Degenerate orbitals and ferromagnetism on a graph of seven sites and 15 bonds

N electrons have the one-particle Hamiltonian T for each spin, and a repulsion U > 0 on every site. Find the lowest eigenvalue E₀ and all ground states for
  (a) T = (2c₁†c₂ + c₁†c₃ + c₁†c₄ + c₁†c₅ + 2c₂†c₃ + 4c₂†c₆ + 4c₂†c₇ + c₃†c₄ + c₃†c₅ + 2c₃†c₆ + 2c₃†c₇ + c₄†c₅ + 2c₄†c₆ + 2c₅†c₇ + 4c₆†c₇ + h.c.) − 3c₃†c₃ − 3c₄†c₄ + 3c₆†c₆; N = 2
  (b) T = (c₁†c₂ + c₁†c₃ + c₁†c₄ + c₁†c₅ − c₂†c₃ + c₂†c₆ − c₂†c₇ + c₃†c₄ + c₃†c₅ − c₃†c₆ + c₃†c₇ + c₄†c₅ − c₄†c₆ + c₅†c₇ − c₆†c₇ + h.c.); N = 2
  (c) T = (c₁†c₂ + c₁†c₃ + c₁†c₄ + c₁†c₅ + c₂†c₃ + c₂†c₆ + c₂†c₇ + c₃†c₄ + c₃†c₅ + c₃†c₆ + c₃†c₇ + c₄†c₅ + c₄†c₆ + c₅†c₇ + c₆†c₇ + h.c.); N = 2
  (d) T = (c₁†c₂ − c₁†c₃ + c₁†c₄ + c₁†c₅ + c₂†c₃ + c₂†c₆ + c₂†c₇ − c₃†c₄ − c₃†c₅ + c₃†c₆ + c₃†c₇ + c₄†c₅ + c₄†c₆ − c₅†c₇ + c₆†c₇ + h.c.); N = 2

(a) With b = 2c₁ + c₂, c₁ + c₃ + c₄ + c₅, 2c₂ + c₃ + 2c₆ + 2c₇, c₄ + 2c₆, 2c₅ + c₇, Σ b†b has T's hoppings and the diagonal (5, 5, 2, 2, 5, 8, 5). So T = Σ b†b − 5Σ c†c, and as the squares and the repulsion are nonnegative, E₀ ≥ −5N = −10. Equality requires that no site is doubly occupied, and that all electrons are in orbitals that every b annihilates. These are spanned by
  φ₁ = (4, −8, 6, −10, 0, 5, 0)
  φ₂ = (1, −2, 0, 0, −1, 0, 2)
Filling each with spin up reaches the bound. Sites 6 and 7 belong to one orbital each, so in a ground state each orbital has just one electron. Where two orbitals overlap, avoiding double occupancy then makes their spins symmetric (Mielke and Tasaki). Some of the overlaps link φ₁ and φ₂ at site 1, so the ground states are one multiplet of spin 1, at E₀ = −10.

(b) With b = c₁ + c₂, c₁ + c₃ + c₄ + c₅, c₂ − c₃ + c₆ − c₇, c₄ − c₆, c₅ + c₇, Σ b†b has T's hoppings and the diagonal (2, 2, 2, 2, 2, 2, 2). So T = Σ b†b − 2Σ c†c, and E₀ ≥ −2N = −4. The null orbitals are
  φ₁ = (−1, 1, 1, 0, 0, 0, 0)
  φ₂ = (0, 0, 0, 1, −1, 1, 1)
Sites 3 and 7 belong to one orbital each. No two orbitals overlap. That leaves free spins 1/2 and 1/2, or 4 ground states, at E₀ = −4.

(c) With b = c₁ + c₂, c₁ + c₃ + c₄ + c₅, c₂ + c₃ + c₆ + c₇, c₄ + c₆, c₅ + c₇, Σ b†b has T's hoppings and the diagonal (2, 2, 2, 2, 2, 2, 2). So T = Σ b†b − 2Σ c†c, and E₀ ≥ −2N = −4. The null orbitals are
  φ₁ = (1, −1, 0, −1, 0, 1, 0)
  φ₂ = (1, −1, 0, 0, −1, 0, 1)
Sites 6 and 7 belong to one orbital each. Some of the overlaps link φ₁ and φ₂ at site 1, so the ground states are one multiplet of spin 1, at E₀ = −4.

(d) With b = c₁ + c₂, c₁ − c₃ + c₄ + c₅, c₂ + c₃ + c₆ + c₇, c₄ + c₆, c₅ − c₇, Σ b†b has T's hoppings and the diagonal (2, 2, 2, 2, 2, 2, 2). So T = Σ b†b − 2Σ c†c, and E₀ ≥ −2N = −4. The null orbitals are
  φ₁ = (1, −1, 1, 0, 0, 0, 0)
  φ₂ = (1, −1, 0, −1, 0, 1, 0)
Sites 3 and 6 belong to one orbital each. Some of the overlaps link φ₁ and φ₂ at site 1, so the ground states are one multiplet of spin 1, at E₀ = −4.